Conserved strings in a compass model in a field on an open chain of four sites

Each site has a spin ½ with Pauli matrices X, Y, Z, and a string is a product of these. Find the lowest eigenvalue E₀, and the next, of
  (a) H = 4X₁X₂ + 4Z₂Z₃ + 4X₃X₄ − X₁ − X₂ − X₃ − X₄
  (b) H = −Z₁Z₂ − X₂X₃ − Z₃Z₄ − Z₁ − Z₂ − Z₃ − Z₄
  (c) H = Z₁Z₂ + X₂X₃ + Z₃Z₄ − 2Z₁ − Z₂ − Z₃ − 2Z₄
  (d) H = 3Z₁Z₂ + 2X₂X₃ + 3Z₃Z₄ − Z₁ − 2Z₂ − 2Z₃ − Z₄

Lower bounds are rounded down. Percentages come from the rounded numbers as printed.

(a) A sum Σ aP of mutually anticommuting strings squares to Σ a², so it is at least −√(Σ a²). Splitting the terms into such groups,
  4Z₂Z₃ + 4X₃X₄ ≥ −√(16 + 16) = −4√2
  −X₁ − X₂ + 4X₁X₂ − X₃ − X₄ ≥ −8 (term by term)
and E₀ ≥ −8 − 4√2 ≥ −13.6569.

The independent strings q₁ = X₁, q₂ = X₄ and q₃ = X₂X₃ commute with each other and with every term, so each can be set to ±1. Since X₁X₂ = q₁·X₂, X₃X₄ = q₂q₃·X₂, X₃ = q₃·X₂, X₁ = q₁, X₄ = q₂,
  H = −q₁ − q₂ + 4Z₂Z₃ + (4q₁ + 4q₂q₃ − 1 − q₃)X₂.
Here Z₂Z₃ and X₂ anticommute. In a sector their sum is traceless, and gives a square root with either sign.

Each row is a sector. Its lowest level is the constant, if any, minus the length of each vector of coefficients.
q₁ q₂ q₃ | constant | coefficients of Z₂Z₃, X₂ | lowest level
+ + + | −2 | (4, 6) | −2 − 2√13 ≈ −9.211
+ + − | −2 | (4, 0) | −6
+ − + | 0 | (4, −2) | −2√5 ≈ −4.472
+ − − | 0 | (4, 8) | −4√5 ≈ −8.944
− + + | 0 | (4, −2) | −2√5 ≈ −4.472
− + − | 0 | (4, −8) | −4√5 ≈ −8.944
− − + | 2 | (4, −10) | 2 − 2√29 ≈ −8.770
− − − | 2 | (4, 0) | −2

Each choice of the q's and of the roots' signs holds one state. So E₀ = −2 − 2√13 ≈ −9.2111, with one state. The next level is −4√5, and the gap is 2 − 4√5 + 2√13 ≈ 0.2668. The first bound was 48% too low.

(b) Grouping the terms,
  −X₂X₃ − Z₃ ≥ −√(1 + 1) = −√2
  −Z₁ − Z₂ − Z₁Z₂ − Z₄ − Z₃Z₄ ≥ −5 (term by term)
and E₀ ≥ −5 − √2 ≥ −6.4143.

The independent strings q₁ = Z₁, q₂ = Z₄ and q₃ = Z₂Z₃ commute with each other and with every term, so each can be set to ±1. Since Z₁Z₂ = q₁·Z₂, Z₃Z₄ = q₂q₃·Z₂, Z₃ = q₃·Z₂, Z₁ = q₁, Z₄ = q₂,
  H = −q₁ − q₂ − X₂X₃ + (−q₁ − q₂q₃ − 1 − q₃)Z₂.
Here X₂X₃ and Z₂ anticommute. In a sector their sum is traceless, and gives a square root with either sign.

q₁ q₂ q₃ | constant | coefficients of X₂X₃, Z₂ | lowest level
+ + + | −2 | (−1, −4) | −2 − √17 ≈ −6.123
+ + − | −2 | (−1, 0) | −3
+ − + | 0 | (−1, −2) | −√5 ≈ −2.236
+ − − | 0 | (−1, −2) | −√5 ≈ −2.236
− + + | 0 | (−1, −2) | −√5 ≈ −2.236
− + − | 0 | (−1, 2) | −√5 ≈ −2.236
− − + | 2 | (−1, 0) | 1
− − − | 2 | (−1, 0) | 1

Each choice of the q's and of the roots' signs holds one state. So E₀ = −2 − √17 ≈ −6.1231, with one state. The next level is −3, and the gap is −1 + √17 ≈ 3.1231. The first bound was 4.8% too low.

(c) Grouping the terms,
  X₂X₃ − Z₃ ≥ −√(1 + 1) = −√2
  −2Z₁ − Z₂ + Z₁Z₂ − 2Z₄ + Z₃Z₄ ≥ −7 (term by term)
and E₀ ≥ −7 − √2 ≥ −8.4143.

As before,
  H = −2q₁ − 2q₂ + X₂X₃ + (q₁ + q₂q₃ − 1 − q₃)Z₂.

q₁ q₂ q₃ | constant | coefficients of X₂X₃, Z₂ | lowest level
+ + + | −4 | (1, 0) | −5
+ + − | −4 | (1, 0) | −5
+ − + | 0 | (1, −2) | −√5 ≈ −2.236
+ − − | 0 | (1, 2) | −√5 ≈ −2.236
− + + | 0 | (1, −2) | −√5 ≈ −2.236
− + − | 0 | (1, −2) | −√5 ≈ −2.236
− − + | 4 | (1, −4) | 4 − √17 ≈ −0.123
− − − | 4 | (1, 0) | 3

Each choice of the q's and of the roots' signs holds one state. So E₀ = −5, with two states. The next level is −3, from a positive root in the row (+ + +), and the gap is 2. The first bound was 68% too low.

(d) Grouping the terms,
  2X₂X₃ + 3Z₃Z₄ ≥ −√(4 + 9) = −√13
  −Z₁ − 2Z₂ + 3Z₁Z₂ − 2Z₃ − Z₄ ≥ −9 (term by term)
and E₀ ≥ −9 − √13 ≥ −12.6056.

As before,
  H = −q₁ − q₂ + 2X₂X₃ + (3q₁ + 3q₂q₃ − 2 − 2q₃)Z₂.

q₁ q₂ q₃ | constant | coefficients of X₂X₃, Z₂ | lowest level
+ + + | −2 | (2, 2) | −2 − 2√2 ≈ −4.828
+ + − | −2 | (2, 0) | −4
+ − + | 0 | (2, −4) | −2√5 ≈ −4.472
+ − − | 0 | (2, 6) | −2√10 ≈ −6.325
− + + | 0 | (2, −4) | −2√5 ≈ −4.472
− + − | 0 | (2, −6) | −2√10 ≈ −6.325
− − + | 2 | (2, −10) | 2 − 2√26 ≈ −8.198
− − − | 2 | (2, 0) | 0

Each choice of the q's and of the roots' signs holds one state. So E₀ = 2 − 2√26 ≈ −8.1980, with one state. The next level is −2√10, and the gap is −2 − 2√10 + 2√26 ≈ 1.8735. The first bound was 54% too low.